Carrying a lower bound's operators from one geometry to the next: two C–H σ bonds and one empty orbital of [H₃C···H···CH₂CH=CH₂]⁺ with H1 1.12 Å from C2 and 1.79 Å from C6

The reacting complex [H₃C···H···CH₂CH=CH₂]⁺, with H1 1.12 Å from C2 and 1.79 Å from C6, in a straight line. Bond lengths in Å: C6–H9 1.09. We keep 4 electrons in 5 localized RHF/6-31G orbitals, and freeze the other 28. Filled in the mean field: 1 = σ(H1–C2), 2 = σ(C6–H9). Empty: 3 = σ*(H1–C2), 4 = p(C6), 5 = σ*(C6–H9).

Let a_p and b_p remove an up and a down electron from orbital p, and E_pq = a_p†a_q + b_p†b_q. Then H = Σ h_pq E_pq + ½ Σ (pq|rs) (E_pq E_rs − δ_qr E_ps) is defined by these rounded integrals, with h_pq = h_qp and (pq|rs) = (qp|rs) = (rs|pq). Any others are set to zero. That can drop small repulsion integrals, apart from their mean field, which we add to h. With that and the rounding, this H is only a model of the active space. Energies are in millihartree.
h11 = −1956, h22 = −2145, h33 = −1050, h44 = −1567, h55 = −1233, h12 = −31, h13 = −116, h14 = 19, h15 = −14, h23 = 8, h24 = 37, h25 = −77, h34 = 77, h35 = −6, h45 = 96
(11|11) = 629, (11|22) = 243, (11|33) = 610, (11|44) = 308, (11|55) = 230, (22|22) = 701, (22|33) = 224, (22|44) = 478, (22|55) = 641, (33|33) = 644, (33|44) = 286, (33|55) = 212, (44|44) = 560, (44|55) = 449, (55|55) = 644
(13|13) = 152, (14|14) = 41, (24|24) = 40, (25|25) = 159, (34|34) = 13, (45|45) = 26
(11|12) = 7, (11|13) = 39, (11|14) = 86, (11|15) = −9, (11|23) = 10, (11|24) = −24, (11|25) = 32, (11|34) = 22, (11|45) = −14, (22|12) = −5, (22|13) = 39, (22|14) = −57, (22|15) = 16, (22|23) = −21, (22|24) = 10, (22|25) = 13, (22|34) = 23, (22|35) = −5, (33|12) = 6, (33|13) = 8, (33|14) = 85, (33|15) = −10, (33|23) = 11, (33|24) = −22, (33|25) = 28, (33|34) = 14, (33|45) = −13, (44|12) = 6, (44|13) = 54, (44|14) = −61, (44|15) = 4, (44|23) = −8, (44|24) = −7, (44|25) = 113, (44|34) = 31, (44|35) = −6, (44|45) = 4, (55|12) = −7, (55|13) = 35, (55|14) = −53, (55|15) = 16, (55|23) = −18, (55|24) = 10, (55|25) = −32, (55|34) = 22
(12|13) = 7, (12|24) = −10, (12|25) = 8, (12|45) = −6, (13|24) = −7, (13|25) = 9, (13|34) = 36, (13|35) = −4, (13|45) = −4, (14|15) = −4, (14|23) = 4, (14|25) = −19, (15|24) = −5, (15|25) = −5, (15|45) = −5, (24|25) = −11, (24|45) = 28, (25|34) = 9, (25|35) = −7

E₀ is the lowest energy of this finite-basis H for 4 electrons with total spin 0. ⟨H⟩ is linear in the moments γ_pq = ⟨E_pq⟩ and Γ(pq|rs) = ⟨E_pq E_rs⟩ − δ_qr γ_ps, the spin-free one- and two-electron reduced density matrices (RDMs). As H is real, we can take the state to be real, with γ_pq = γ_qp and Γ(pq|rs) = Γ(rs|pq) = Γ(qp|sr). Minimizing ⟨H⟩ over all values of the moments that meet a chosen set of necessary conditions is a semidefinite program, and gives a lower bound (the variational 2-RDM method, or bootstrap).

Our operators are the excitations E_pq, the triplet excitations M_pq = √6 b_p†a_q, the singlet pairs S_pq = b_q a_p + b_p a_q, the triplet pairs T_pq = √6 a_q a_p, the hole pairs S† and T†, and c_p = √2 a_p and c†. The square roots only clear fractions. Averaging a state over all directions of its spin leaves γ and Γ unchanged, so we always do so, for trial states too. Then γ and Γ determine the averages of our operators' products. Normal ordering gives
⟨M_pq†M_rs⟩ = 3δ_pr γ_qs − Γ(qp|rs) − 2Γ(qs|rp)
⟨S_pq†S_rs⟩ = Γ(pr|qs) + Γ(ps|qr)
For holes, add 2δ_pq w_rs + 2δ_rs w_pq − δ_ps w_rq − δ_rq w_ps to each Γ(pq|rs), where w = δ − γ.

The N-representability conditions that we impose are:
- Sum rules, two for the number of electrons and one for the total spin: Σ γ_pp = 4, Σ_r Γ(pq|rr) = 3γ_pq and Σ_r Γ(pr|rq) = 0.
- Box bounds: 0 ≤ γ_pp ≤ 2, 0 ≤ Γ(pp|qq) ≤ 4, and any other γ is within ±1 and Γ within ±2.
- ⟨A†A⟩ ≥ 0 for each single operator A above.
- The square O†O has ⟨O†O⟩ ≥ 0 for every real combination O of the operators in a chosen basis, so that their moment matrix ⟨A†B⟩ is positive semidefinite. It has a block for each type of operator, and the constant 1 counts as type E. Complete blocks give the P (S, T), Q (S†, T†) and G (E, M) conditions.

This H is small enough to diagonalize, so we do that first. To make a trial state, we take the main kets of the exact lowest state, and optimize and round their amplitudes. This trial state, which we don't normalize, gives an upper bound. In its kets, pq creates the singlet pair a_p†b_q† + a_q†b_p†, and pp creates a_p†b_p†.
ψ = 500|11 22⟩ − 46|11 55⟩ − 44|22 33⟩ − 17|11 44⟩ − 14|22 44⟩ + 7|11 45⟩ + 6|14 25⟩ + 6|22 34⟩ + 4|33 55⟩ − 3|14 22⟩ − 2|12 55⟩ + 2|13 24⟩ − 2|13 25⟩ − 2|14 23⟩ + 2|15 24⟩ + 2|22 45⟩ + |11 34⟩ + |25 44⟩
Its energy is U ≈ −5931.884, and its correlation energy, counted from its first ket, is 32. The orbitals hold 1.98, 1.98, 0.02, 0.01 and 0.02 electrons, each rounded separately. By the gap we mean U minus the lower bound, and by a gain or loss a rise or fall of the lower bound. We also solve with complete blocks beforehand, and use that bound and E₀ to judge our progress and decide when to stop.

We start from the 78 operators that come nearest to annihilating ψ, and add 4 by a quick search that, after each solve, takes the candidate with the highest estimated gain per operator. That gives this basis:
Block E: all but the constant, E11, E22, E32, E41, E42 and E51
Block M: all but M31, M32, M41, M51 and M52
Block S: all but S12 and S22
Block S†: all but S33†, S34†, S35†, S44†, S45† and S55†
Block T: all but T12
Block T†: all but T34†, T35† and T45†
Block c: c3, c4, c5
Block c†: c1†, c2†
The bound is then −5960.56.

At each step we look for single operators or small groups that would rule out the current minimizer, and shortlist them, mainly by cheap estimates that use ψ. We try each candidate by solving again, and keep the one that raises the bound most per operator. Those that we show or work through are picked afterwards: the winner, and a sample that favours large gains and violations. Choices are made before rounding, and ties or very near ties are broken arbitrarily. Gains, losses and computed bounds follow from the rounded gaps, so a very small gain or loss shows as zero. Moments, matrix entries, weights and other diagnostics are each rounded from unrounded values, so they can disagree in the last digits, or show as zero when small. Numbers are computed in floating point unless they are called proved. Proved bounds are rounded outwards, and the windows between them come from the printed numbers, as do percentages. By the minimizer we mean the optimal moments, taken near their analytic centre if they aren't unique.

The dual solution is a certificate: it writes ⟨H⟩ as the bound plus nonnegative terms, such as weighted squares. A term's slack is its value in ψ, so the slacks add up to the gap and show where the bound, or ψ, falls short. In a tight certificate, an operator's square can therefore have a large weight only if the operator nearly annihilates ψ. A certificate's split into squares isn't unique, so squares that we quote in different places can come from different splits. If a square averages to −v at the minimizer, forcing it up to zero should raise the bound by about kv²/2, where k is its stiffness. A new operator often gains more than that, since it allows other squares too. One extra solve gives the stiffness of every square: 1/k = gᵀ(∇²Φ)⁻¹g, where g is the gradient of that average with respect to the independent moments, and Φ = −μ Σ log det is the interior-point solver's barrier, summed over the blocks and scalar inequalities, at the central path's point with μ = gap/200.

Step 1. The gap is 28.68. We try 23 candidates, and show 7.
Slack in each block or other part of the certificate, leaving out any that rounds to zero: E 8.1, M 8.5, S 6.9, S† 5.1, T 0.1.
Terms with most slack, taking at most one from each block: the square of E25 + 0.18 E52 − 0.1 E14 + 0.1 E13 + … with weight 438 has 7; the square of M24 − 0.61 M15 − 0.49 M55 − 0.47 M54 + … with weight 36 has 4.5.
The off-diagonal moments that lower the minimizer's energy most, relative to ψ, are Γ(25|25) = −0.33 (−0.18 in ψ; coefficient 159 in ⟨H⟩, counting every term with this moment), Γ(13|13) = −0.25 (−0.17 in ψ; coefficient 152 in ⟨H⟩) and Γ(14|14) = −0.21 (−0.05 in ψ; coefficient 41 in ⟨H⟩).
add | lowest eigenvector of the enlarged matrix | eigenvalue −v | eigenvector's square in ψ | k | kv²/2 | gain
E32 | 0.7 E14 + 0.6 E13 − 0.3 E25 + 0.07 E32 + … | −0.0060 | 0.010 | 690 | 0.01 | 0.16
E42 | 0.6 E24 − 0.5 E13 − 0.4 E25 + 0.2 E42 + … | −0.044 | 0.040 | 1100 | 1.1 | 2.60
M31 | 0.7 M24 + 0.7 M13 − 0.1 M31 − 0.1 M42 + … | −0.041 | 0.048 | 53 | 0.04 | 0.35
M52 | 0.9 M25 − 0.3 M24 − 0.2 M14 − 0.2 M52 + … | −0.19 | 0.073 | 35 | 0.63 | 9.07
S22 | 0.8 S55 + 0.5 S44 − 0.3 S45 + 0.2 S22 + … | −0.18 | 0.072 | 540 | 8.7 | 12.34
S33† | S11† + 0.2 S14† + 0.1 S33† − 0.05 S13† + … | −0.057 | 0.010 | 680 | 1.1 | 4.91
S55† | S22† + 0.2 S55† + 0.1 S11† − 0.1 S12† + … | −0.11 | 0.032 | 940 | 5.7 | 6.94
We keep S22, which takes a singlet pair from σ(C6–H9). To see why S55 and S22 go together, note that S55|11 55⟩ = S22|11 22⟩. These kets have amplitudes −46 and 500 in ψ, so they cancel in S55 + 0.092 S22. Its square averages to 0.00016 in ψ, against 0.034 for S55 alone. The new certificate has S22 in the square of S55 + 0.19 S44 + 0.13 S22 − 0.1 S45 + …, with weight 231, and its cross terms with S22 supply 122 of the coefficient 159 of Γ(25|25) in ⟨H⟩.

In tables, O combines the new operators, and perhaps some already in the basis, so that its square has a negative average at the minimizer.

Steps 2 to 7, showing only what we keep:
step | gap | add | O | ⟨O†O⟩ | in ψ | gain
2 | 16.34 | S33† | S11† + 0.1 S33† | −0.051 | 0.0050 | 5.01
3 | 11.33 | S44† | S11† + 0.1 S33† + 0.1 S44† | −0.021 | 0.023 | 2.59
4 | 8.74 | S12 | S45 − 0.2 S12 | −0.054 | 0.067 | 1.85
5 | 6.89 | E41 | E23 − 0.5 E25 + 0.1 E41 | −0.016 | 0.017 | 1.71
6 | 5.18 | S55† | S22† + 0.1 S55† | −0.027 | 0.0065 | 1.48
7 | 3.70 | E42 | E13 − 0.8 E24 + 0.1 E31 − 0.09 E42 | −0.0093 | 0.0063 | 1.09

With 7 operators added, the gap is 2.609. We stop here, and accept this gap against the 1.147 that complete blocks would leave. We try removing each operator in turn, and drop 22 that add little. We keep these, with a gap of 2.812:
Complete blocks: S
Block E: all but the constant, E11, E12, E15, E22, E32, E34, E35, E51 and E53
Block M: all but M15, M23, M25, M31, M32, M33, M41, M51 and M52
Block S†: all but S24†, S34†, S35† and S45†
Block T: all but T12

The sum-of-squares certificate for the conditions that we chose, rounded to rational numbers and verified in exact arithmetic, proves E₀ ≥ −5934.697. These are some of its main squares:
weight | operator | slack
343 | E25 − 0.13 E14 + 0.1 E52 + 0.09 E44 + … | 0.14
164 | S33 + 0.2 S34 + 0.13 S14 + 0.09 S11 + … | 0.04
150 | S11† + 0.25 S14† + 0.09 S33† − 0.05 S15† + … | 0.45
143 | S55 + 0.24 S45 − 0.17 S25 + 0.15 S44 + … | 0.02
Note that E25|11 55⟩ = E52|11 22⟩. These kets have amplitudes −46 and 500 in ψ, so they cancel in E25 + 0.092 E52. Its square averages to 0.0014 in ψ, against 0.018 for E25 alone.
Note that S33|22 33⟩ = S11|11 22⟩. These kets have amplitudes −44 and 500 in ψ, so they cancel in S33 + 0.088 S11. Its square averages to 0.00005 in ψ, against 0.031 for S33 alone.
Note that S11†|22 33⟩ = S33†|11 22⟩. These kets have amplitudes −44 and 500 in ψ, so they cancel in S11† + 0.088 S33†. Its square averages to 0.0045 in ψ, against 0.035 for S11† alone.

With the trial state, we have proved −5934.697 ≤ E₀ ≤ −5931.884, a window of 2.813, or 8.8% of ψ's correlation energy. Our earlier diagonalization gave E₀ ≈ −5932.058, so the lower bound is off by 2.639 and the upper by 0.174.

The next geometry: 4 electrons in 5 orbitals of [H₃C···H···CH₂CH=CH₂]⁺ with H1 1.20 Å from C2 and 1.49 Å from C6. The orbitals are now 1 = σ(C2–H1–C6), 2 = σ(C6–H9), 3 = σ*(H1–C2), 4 = p(C6), 5 = σ*(C6–H9). We number each geometry's orbitals to match the last as well as we can, by their names, integrals and mean-field density, and carry each operator over by those numbers. H now has these integrals:
h11 = −2022, h22 = −2212, h33 = −1115, h44 = −1616, h55 = −1295, h12 = −66, h13 = −152, h14 = 56, h15 = −25, h23 = 12, h24 = 54, h25 = −103, h34 = 127, h35 = −34, h45 = 87
(11|11) = 591, (11|22) = 289, (11|33) = 575, (11|44) = 394, (11|55) = 274, (22|22) = 700, (22|33) = 240, (22|44) = 478, (22|55) = 640, (33|33) = 636, (33|44) = 335, (33|55) = 228, (44|44) = 574, (44|55) = 452, (55|55) = 642
(12|12) = 7, (13|13) = 143, (14|14) = 78, (15|15) = 6, (24|24) = 37, (25|25) = 159, (34|34) = 23, (45|45) = 27
(11|12) = 14, (11|13) = 60, (11|14) = 87, (11|15) = −9, (11|23) = 12, (11|24) = −27, (11|25) = 46, (11|34) = 43, (11|45) = −19, (22|13) = 46, (22|14) = −79, (22|15) = 24, (22|23) = −27, (22|25) = 12, (22|34) = 23, (33|12) = 9, (33|14) = 105, (33|15) = −12, (33|23) = 16, (33|24) = −23, (33|25) = 32, (33|34) = 23, (33|45) = −17, (44|12) = 13, (44|13) = 71, (44|14) = −73, (44|23) = −8, (44|24) = −10, (44|25) = 116, (44|34) = 39, (44|35) = −8, (55|13) = 42, (55|14) = −74, (55|15) = 23, (55|23) = −24, (55|24) = 5, (55|25) = −29, (55|34) = 22
(12|13) = 10, (12|24) = −14, (12|25) = 13, (12|45) = −10, (13|24) = −7, (13|25) = 11, (13|34) = 49, (13|35) = −6, (13|45) = −5, (14|15) = −8, (14|23) = 8, (14|25) = −28, (14|34) = 8, (15|24) = −8, (15|25) = −7, (15|45) = −9, (24|25) = −10, (24|45) = 27, (25|34) = 9, (25|35) = −10

As before, we first diagonalize H, solve with complete blocks, and make a trial state:
ψ = 500|11 22⟩ − 46|11 55⟩ − 44|22 33⟩ − 29|22 44⟩ − 14|11 44⟩ + 11|22 34⟩ + 8|14 25⟩ + 6|11 45⟩ − 4|14 22⟩ − 4|14 23⟩ + 4|15 24⟩ + 4|22 45⟩ + 4|33 55⟩ − 3|13 22⟩ − 3|13 25⟩ + 3|44 55⟩ − 2|11 25⟩ + 2|11 34⟩ − 2|11 35⟩ − 2|12 55⟩ − 2|22 35⟩ + 2|25 44⟩
Its energy is U ≈ −6070.250, and its correlation energy, counted from its first ket, is 35. The orbitals hold 1.97, 1.98, 0.02, 0.01 and 0.02 electrons.

With the same 67 operators, the bound is −6075.33 and the gap is 5.08. This is what removing some of them would lose, for the last H and for this one:
operator | loss before | loss now
E23 | 0.25 | 0.91
M24 | 0.25 | 0.16
S13 | 1.46 | 3.36
S15† | 0.23 | 0.75
S55† | 2.22 | 3.08
T25 | 0.59 | 1.00

Step 1. The gap is 5.08. We try 28 candidates, and show 7.
Slack by part: E 0.8, M 1.3, S 1.1, S† 1.2, T 0.7.
Terms with most slack: the square of S11† + 0.35 S22† + 0.31 S14† − 0.13 S13† + … with weight 103 has 1.0; the square of M11 − 0.81 M14 − 0.69 M13 + 0.69 M54 + … with weight 15 has 0.6.
(a) The minimizer has Γ(12|24) = 0.020 (0.015 in ψ; coefficient −28 in ⟨H⟩) and Γ(14|14) = −0.140 (−0.114 in ψ; coefficient 78 in ⟨H⟩). For A = M14, B = M22 and C = M41,
⟨A†A⟩ = 3γ44 − 2Γ(11|44) − Γ(14|41) = 0.0413
⟨A†B⟩ = −2Γ(12|24) − Γ(14|22) = −0.0152, ⟨B†B⟩ = 3γ22 − 3Γ(22|22) = 0.0123
⟨A†C⟩ = −3Γ(14|14) = 0.421, ⟨B†C⟩ = −2Γ(12|24) − Γ(14|22) = −0.015, ⟨C†C⟩ = 3γ11 − 2Γ(11|44) − Γ(14|41) = 5.88
So O = A + B − 0.07C has ⟨O†O⟩ = −0.0048, against 0.0076 in ψ.
Adding M41 would give the enlarged matrix the lowest eigenvalue −0.0087, whose eigenvector's square has stiffness 7000, which suggests a gain of 0.26. It gains 0.31.
(b) The minimizer has Γ(11|11) = 1.959 (1.973 in ψ). For A = S11†, B = S33†, C = S34† and D = S44†,
⟨A†A⟩ = 4 − 4γ11 + 2Γ(11|11) = 0.0578
⟨A†B⟩ = 2Γ(13|13) = −0.381, ⟨B†B⟩ = 4 − 4γ33 + 2Γ(33|33) = 3.95
⟨A†C⟩ = 2Γ(13|14) = 0.131, ⟨B†C⟩ = −2γ34 + 2Γ(33|34) = 0.01, ⟨C†C⟩ = 2 − γ33 − γ44 + Γ(33|44) + Γ(34|43) = 1.97
⟨A†D⟩ = 2Γ(14|14) = −0.281, ⟨B†D⟩ = 2Γ(34|34) = 0.03, ⟨C†D⟩ = −2γ34 + 2Γ(34|44) = 0.01, ⟨D†D⟩ = 4 − 4γ44 + 2Γ(44|44) = 3.96
So O = A + 0.1B − 0.07C + 0.07D has ⟨O†O⟩ = −0.0073, against 0.0038 in ψ.
Adding S34† would give eigenvalue −0.0094 and stiffness 13000, so we expect 0.57. It gains 0.88.
Gains from other candidates: E11 and E22 → 1.12; E11, E22 and E32 → 1.35; E12 → 0.09; M31 → 0.44; M31 and M41 → 0.91.
We keep S34†, which puts a singlet pair into σ*(H1–C2) and p(C6).

With 1 operator added, the gap is 4.20. We stop here, and accept this gap against the 1.679 that complete blocks would leave. We try removing each operator in turn, and drop E43, E45, M35, M42 and S13†, which add little. The gap is then 4.40.

The sum-of-squares certificate for the conditions that we chose, rounded to rational numbers and verified in exact arithmetic, proves E₀ ≥ −6074.65. These are some of its main squares:
weight | operator | slack
304 | E25 − 0.19 E14 + 0.12 E44 + 0.1 E52 + … | 0.25
171 | S33 + 0.32 S34 + 0.16 S14 + 0.15 S44 + … | 0.08
151 | S55 − 0.16 S25 + 0.1 S22 + 0.09 S45 + … | 0.05
142 | S11† + 0.31 S14† − 0.13 S12† − 0.11 S15† + … | 0.50
Note that E25|11 55⟩ = E52|11 22⟩. These kets have amplitudes −46 and 500 in ψ, so they cancel in E25 + 0.092 E52. Its square averages to 0.0019 in ψ, against 0.019 for E25 alone.

With the trial state, we have proved −6074.65 ≤ E₀ ≤ −6070.24, a window of 4.41, or 13% of ψ's correlation energy. Our earlier diagonalization gave E₀ ≈ −6070.48, so the lower bound is off by 4.17 and the upper by 0.24.

The next geometry: two C–H σ bonds and one empty orbital of [H₃C···H···CH₂CH=CH₂]⁺ with H1 2.37 Å from C2 and 1.10 Å from C6. The orbitals are now 1 = σ(H1–C6), 2 = σ(C6–H9), 3 = σ*(H1–C6), 4 = p(C2), 5 = σ*(C6–H9). H now has these integrals:
h11 = −2232, h22 = −2257, h33 = −1445, h44 = −1022, h55 = −1382, h12 = −153, h13 = 150, h14 = 158, h15 = −56, h23 = 60, h24 = −31, h25 = −160, h34 = −93, h35 = 38, h45 = 11
(11|11) = 639, (11|22) = 394, (11|33) = 610, (11|44) = 247, (11|55) = 392, (22|22) = 678, (22|33) = 433, (22|44) = 163, (22|55) = 630, (33|33) = 633, (33|44) = 233, (33|55) = 433, (44|44) = 591, (44|55) = 159, (55|55) = 634
(12|12) = 18, (13|13) = 152, (14|14) = 25, (15|15) = 17, (23|23) = 23, (25|25) = 157, (34|34) = 7, (35|35) = 22
(11|12) = 24, (11|13) = 21, (11|14) = −75, (11|15) = 9, (11|23) = −30, (11|25) = 88, (11|34) = −12, (11|35) = −10, (22|12) = 25, (22|13) = −94, (22|14) = −41, (22|15) = 28, (22|23) = −10, (22|24) = 27, (22|34) = 15, (22|35) = −9, (33|12) = 19, (33|13) = −5, (33|14) = −71, (33|15) = 6, (33|23) = −21, (33|24) = 8, (33|25) = 106, (33|34) = −6, (44|13) = 39, (44|14) = 55, (44|23) = −8, (44|24) = −22, (44|25) = 13, (44|34) = −23, (44|35) = −4, (55|12) = 17, (55|13) = −98, (55|14) = −42, (55|15) = 21, (55|23) = −4, (55|24) = 25, (55|25) = −19, (55|34) = 15, (55|35) = −4, (55|45) = −4
(12|13) = −8, (12|14) = −4, (12|15) = 15, (12|23) = −17, (12|25) = 9, (12|35) = −15, (13|15) = −5, (13|24) = −7, (13|25) = −40, (13|34) = −27, (13|35) = −5, (14|24) = −4, (14|25) = −13, (15|23) = −15, (15|35) = −17, (23|25) = −6, (23|35) = 20, (25|34) = 5, (25|35) = 5, (25|45) = 9

As before, we first diagonalize H, solve with complete blocks, and make a trial state:
ψ = 200|11 22⟩ − 18|11 55⟩ − 17|22 33⟩ − 3|22 44⟩ − 2|11 33⟩ − 2|12 35⟩ + 2|13 25⟩ + 2|14 25⟩ + 2|33 55⟩ + |13 24⟩
Its energy is U ≈ −6151.907, and its correlation energy, counted from its first ket, is 31. The orbitals hold 1.98, 1.98, 0.02, 0.00 and 0.02 electrons.

With the same 63 operators, the bound is −6159.02 and the gap is 7.11. This is what removing some of them would lose, for the last H and for this one:
operator | loss before | loss now
E54 | 0.18 | 0.03
M54 | 0.19 | 0.04
M55 | 0.45 | 0.72
S55 | 7.48 | 101.1
S34† | 1.09 | 0.05
T14 | 0.67 | 0.41
T34 | 2.39 | 0.42

Step 1. The gap is 7.11. We try 27 candidates, and show 7.
Slack by part: E 0.4, M 1.4, S 3.3, S† 1.0, T 1.0.
Terms with most slack: the square of S13 + 0.78 S35 − 0.2 S15 − 0.16 S14 + … with weight 131 has 1.8; the square of S23† − 0.69 S12† − 0.52 S25† + 0.27 S22† + … with weight 38 has 0.7; the square of M55 + 0.96 M22 + 0.7 M44 + 0.48 M13 + … with weight 36 has 0.7.
Off the diagonal, the energy is lowered most by Γ(15|22) = −0.09 (0.00 in ψ; coefficient 56 in ⟨H⟩), γ25 = 0.011 (0.000 in ψ; coefficient −320 in ⟨H⟩), Γ(15|23) = 0.11 (0.00 in ψ; coefficient −30 in ⟨H⟩) and Γ(13|13) = −0.190 (−0.169 in ψ; coefficient 152 in ⟨H⟩).
add | eigenvector | −v | in ψ | k | kv²/2 | gain
E12 | 0.7 E23 − 0.7 E12 − 0.05 E54 + 0.04 E44 + … | −0.043 | 0.0090 | 890 | 0.82 | 0.81
M23 | 0.7 M12 + 0.7 M23 + 0.1 M21 + 0.04 M13 + … | −0.13 | 0.025 | 110 | 0.93 | 1.20
M32 | 0.6 M21 + 0.4 M12 − 0.4 M53 + 0.024 M32 + … | −0.0029 | 0.030 | 3100 | 0.01 | 0.06
M51 | 0.6 M11 − 0.6 M55 − 0.3 M24 − 0.03 M51 + … | −0.0058 | 0.011 | 1800 | 0.03 | 0.08
S13† | 0.7 S22† − 0.7 S13† − 0.08 S11† + 0.07 S55† + … | −0.10 | 0.002 | 250 | 1.3 | 1.92
S35† | 0.8 S12† − 0.6 S23† + 0.2 S22† − 0.08 S35† + … | −0.0087 | 0.012 | 15000 | 0.57 | 0.65
T12 | 0.7 T25 + 0.4 T45 + 0.4 T34 − 0.03 T12 + … | −0.0056 | 0.0043 | 4700 | 0.07 | 0.19
We keep S13†, which puts a singlet pair into σ(H1–C6) and σ*(H1–C6). Since S13† puts an electron into the nearly full σ(H1–C6), it nearly annihilates ψ, and its square averages to only 0.0028 there. The new certificate has S13† in the square of S11† + 0.72 S13† + 0.18 S23† − 0.16 S22† + …, with weight 71, and its cross terms with S13† supply −32 of the coefficient −34 of Γ(12|32) in ⟨H⟩.

Step 2. The gap is 5.19. We try 32 candidates, and show 9.
Terms with most slack: the square of S35 + 0.29 S13 + 0.22 S44 − 0.14 S25 + … with weight 136 has 1.3; the square of T13 − 0.82 T25 − 0.64 T23 + 0.55 T15 + … with weight 49 has 1.0; the square of M11 + 0.9 M44 + 0.85 M22 − 0.68 M21 + … with weight 18 has 0.6.
add | eigenvector | −v | in ψ | k | kv²/2 | gain
E53 | 0.7 E53 − 0.6 E21 + 0.2 E13 + 0.2 E23 + … | −0.0032 | 0.0062 | 12000 | 0.06 | 0.13
M25, M31 | 0.7 M13 − 0.4 M25 + 0.3 M53 + 0.3 M22 + … | −0.018 | 0.019 | 1700 | 0.28 | 0.43
M25, M31, M52 | 0.7 M13 − 0.7 M25 + 0.1 M52 − 0.1 M31 + … | −0.063 | 0.013 | 690 | 1.4 | 1.34
M25, M52 | 0.7 M25 − 0.4 M13 − 0.4 M21 + 0.3 M14 + … | −0.016 | 0.020 | 1400 | 0.18 | 0.38
M31, M52 | 0.9 M13 + 0.3 M24 + 0.2 M22 − 0.1 M14 + … | −0.016 | 0.0088 | 3500 | 0.45 | 1.17
M35 | 0.6 M53 + 0.5 M35 − 0.4 M12 − 0.4 M21 + … | −0.0069 | 0.030 | 1500 | 0.04 | 0.08
M52 | 0.5 M55 − 0.5 M11 + 0.3 M21 + 0.023 M52 + … | −0.0019 | 0.014 | 6400 | 0.01 | 0.06
S35† | 0.8 S12† + 0.4 S22† + 0.3 S15† − 0.07 S35† + … | −0.0023 | 0.0066 | 15000 | 0.04 | 0.08
T12 | 0.6 T13 + 0.5 T25 + 0.4 T45 − 0.03 T12 + … | −0.0065 | 0.010 | 4900 | 0.10 | 0.22
We keep M31 and M52. The new certificate has M31 in the square of M13 − 0.21 M14 − 0.21 M11 − 0.09 M31 + …, with weight 127, and its cross terms with M31 supply 66 of the coefficient 152 of Γ(13|13) in ⟨H⟩.

With 3 operators added, the gap is 4.02. We stop here, and accept this gap against the 1.712 that complete blocks would leave. We try removing each operator in turn, and drop 10 that add little. We keep these, with a gap of 4.32:
Complete blocks: S
Block E: E13, E14, E24, E25, E31, E33, E41, E42, E44, E52
Block M: M11, M12, M13, M14, M21, M22, M24, M31, M34, M43, M44, M52, M55
Block S†: all but S14†, S23†, S24†, S34†, S35† and S45†
Block T: all but T12

The sum-of-squares certificate for the conditions that we chose, rounded to rational numbers and verified in exact arithmetic, proves E₀ ≥ −6156.23. These are some of its main squares:
weight | operator | slack
323 | E25 − 0.18 E44 − 0.13 E13 + 0.1 E52 + … | 0.13
232 | E13 + 0.29 E44 + 0.12 E14 − 0.1 E24 + … | 0.26
137 | S55 − 0.39 S25 − 0.14 S35 + 0.09 S22 + … | 0.25
131 | M13 − 0.25 M14 − 0.19 M11 − 0.09 M31 + … | 0.47
Since E25 takes an electron from the nearly empty σ*(C6–H9), it nearly annihilates ψ, and its square averages to only 0.019 there.

With the trial state, we have proved −6156.23 ≤ E₀ ≤ −6151.90, a window of 4.33, or 14% of ψ's correlation energy. Our earlier diagonalization gave E₀ ≈ −6152.51, so the lower bound is off by 3.72 and the upper by 0.61.

Here is a summary, with the gap that each H has if we give it the final basis, or complete blocks:
H1–C2 minus H1–C6 in Å | gap at first | added | dropped | kept | gap then | with the final basis | with complete blocks
−0.67 | 28.68 | 7 | 22 | 67 | 2.812 | 3.72 | 1.147
−0.29 | 5.08 | 1 | 5 | 63 | 4.40 | 8.26 | 1.679
1.27 | 7.11 | 3 | 10 | 56 | 4.32 | 4.32 | 1.712